Handy–Bessis bounds for a linear rotor in the potential 6 cos²θ, with M = 0

A linear rigid rotor at an angle θ to a field has H = J² + V, with V = 6 cos²θ, in units of its rotational constant. Its angular momentum about the field is M = 0, and J is not truncated. Bound the lowest level of this sector, E₀.

Bounds, including derived ones, are rounded outwards (lower ones down, upper ones up). Widths and widening factors come from the printed numbers.

Let z = cos θ, with a prime for d/dz. The lowest state has no node, so μₜ = ∫zᵗψ dz are the moments of a positive measure. For a test function h, (H − E)h = R with
  R = (z² − 1)h″ + 2zh′ + (6z² − E)h.
At E = E₀, ∫Rψ dz = 0. Taking h = zᵗ for even t gives
  6μₜ₊₂ + [t(t + 1) − E]μₜ − t(t − 1)μₜ₋₂ = 0
With μ₀ = 1, in terms of E alone,
  μ₂ = (1/6)E
  μ₄ = (12 − 6E + E²)/36
  μ₆ = (−240 + 204E − 26E² + E³)/216
  μ₈ = (12240 − 9888E + 1476E² − 68E³ + E⁴)/1296
  μ₁₀ = (−961920 + 792720E − 124896E² + 6708E³ − 140E⁴ + E⁵)/7776

Their Hankel matrix must be positive, also when weighted by 1 − z². For instance,
  μ₄ − μ₂² = (2 − E)/6 ≥ 0
  μ₂μ₆ − μ₄² = (−72 − 48E + 72E² − 7E³)/648 ≥ 0
Where that fails, some h has R > 0, which the integral above forbids at E₀. At E = 1,
  h = −z² + 1.9
  h′ = −2z
  h″ = −2
  R = −6z⁴ + 6.4z² + 0.1
R is positive for −1 < z < 1, with minimum 0.10 at z = 0. As h > 0 too, the local energy E + R/h exceeds E, and E₀ > 1 (Barta).
At E = 1.54,
  h = z⁴ − 4.2z² + 5.44
  h′ = 4z³ − 8.4z
  h″ = 12z² − 8.4
  R = 6z⁶ − 6.74z⁴ + 1.908z² + 0.0224
R is positive for −1 < z < 1, with minimum 0.022 at z = 0. Also h > 0, so E₀ > 1.54.
At E = 2.2,
  h = z² − 1.4
  h′ = 2z
  h″ = 2
  R = 6z⁴ − 4.6z² + 1.08
R is positive for −1 < z < 1, with minimum 0.20 at z ≈ ±0.619. Here h < 0, so the local energy E + R/h is below E, and E₀ < 2.2.
At E = 1.62,
  h = −z⁴ + 4.4z² − 5.54
  h′ = −4z³ + 8.8z
  h″ = −12z² + 8.8
  R = −6z⁶ + 8.02z⁴ − 1.968z² + 0.1748
R is positive for −1 < z < 1, with minimum 0.040 at z ≈ ±0.383. Here h < 0, so the local energy E + R/h is below E, and E₀ < 1.62.
The table has the best bounds found as more moments are used, each with an exactly checked h. Diagonalization guides the search for E. The interval's width is relative to the first excitation energy in this sector, E₁ − E₀ ≈ 3.77.

moments up to | largest parity block | E₀ | width | seconds
z² | 1 | [−0.1, 6.1] | 1.6 | 0.02
z⁴ | 2 | [1.09, 2.01] | 0.24 | 0.05
z⁶ | 2 | [1.545, 1.606] | 0.016 | 0.03
z⁸ | 3 | [1.5700, 1.5721] | 5.6×10⁻⁴ | 0.03
z¹⁰ | 3 | [1.571137, 1.571178] | 1.1×10⁻⁵ | 0.03
z¹² | 4 | [1.57115554, 1.57115608] | 1.4×10⁻⁷ | 0.03

With moments up to z⁶: leaving out the matrix weighted by 1 − z² widens the interval to [1.545, 2.01], by a factor of 7.6.

Perturbation theory about the free rotor multiplies its lowest state by 1 + h₁ + h₂ + …, with
  h₁ = −z²
  h₂ = (8z² + 9z⁴)/30
Its partial sums, of the terms as rounded, compare with the best bounds on E₀ as follows.

order | energy term | sum | (sum − nearer bound)/(E₁ − E₀)
0 and 1 | 2 | 2.00000 | 0.11
2 | −8/15 ≈ −0.53333 | 1.46667 | −0.028
3 | 32/315 ≈ 0.10159 | 1.56826 | −7.7×10⁻⁴
4 | 416/23625 ≈ 0.01761 | 1.58587 | 0.0039
5 | ≈ −0.01888 | 1.56699 | −0.0011
6 | ≈ 0.00265 | 1.56964 | −4.0×10⁻⁴

Let E* be the lowest level for M = 1. With test functions (1 − z²)^(1/2) h,
  R = (z² − 1)h″ + 4zh′ + (6z² + 2 − E)h
  6μₜ₊₂ + [(t + 1)(t + 2) − E]μₜ − t(t − 1)μₜ₋₂ = 0
  μ₂ = (−2 + E)/6
  μ₄ = (36 − 14E + E²)/36
  μ₆ = (−1224 + 528E − 44E² + E³)/216
At E = 3.05,
  h = z⁴ − 5.3z² + 10.07
  h′ = 4z³ − 10.6z
  h″ = 12z² − 10.6
  R = 6z⁶ − 4.85z⁴ + 0.985z² + 0.0265
R is positive for −1 < z < 1, with minimum 0.026 at z = 0. Also h > 0, so E* > 3.05.
At E = 3.3,
  h = z² − 2
  h′ = 2z
  h″ = 2
  R = 6z⁴ − 3.3z² + 0.6
R is positive for −1 < z < 1, with minimum 0.15 at z ≈ ±0.524. Here h < 0, so the local energy E + R/h is below E, and E* < 3.3.
Moments up to z¹² put E* in [3.05899515, 3.05899523], and E* − E₀ in [1.48783907, 1.48783969].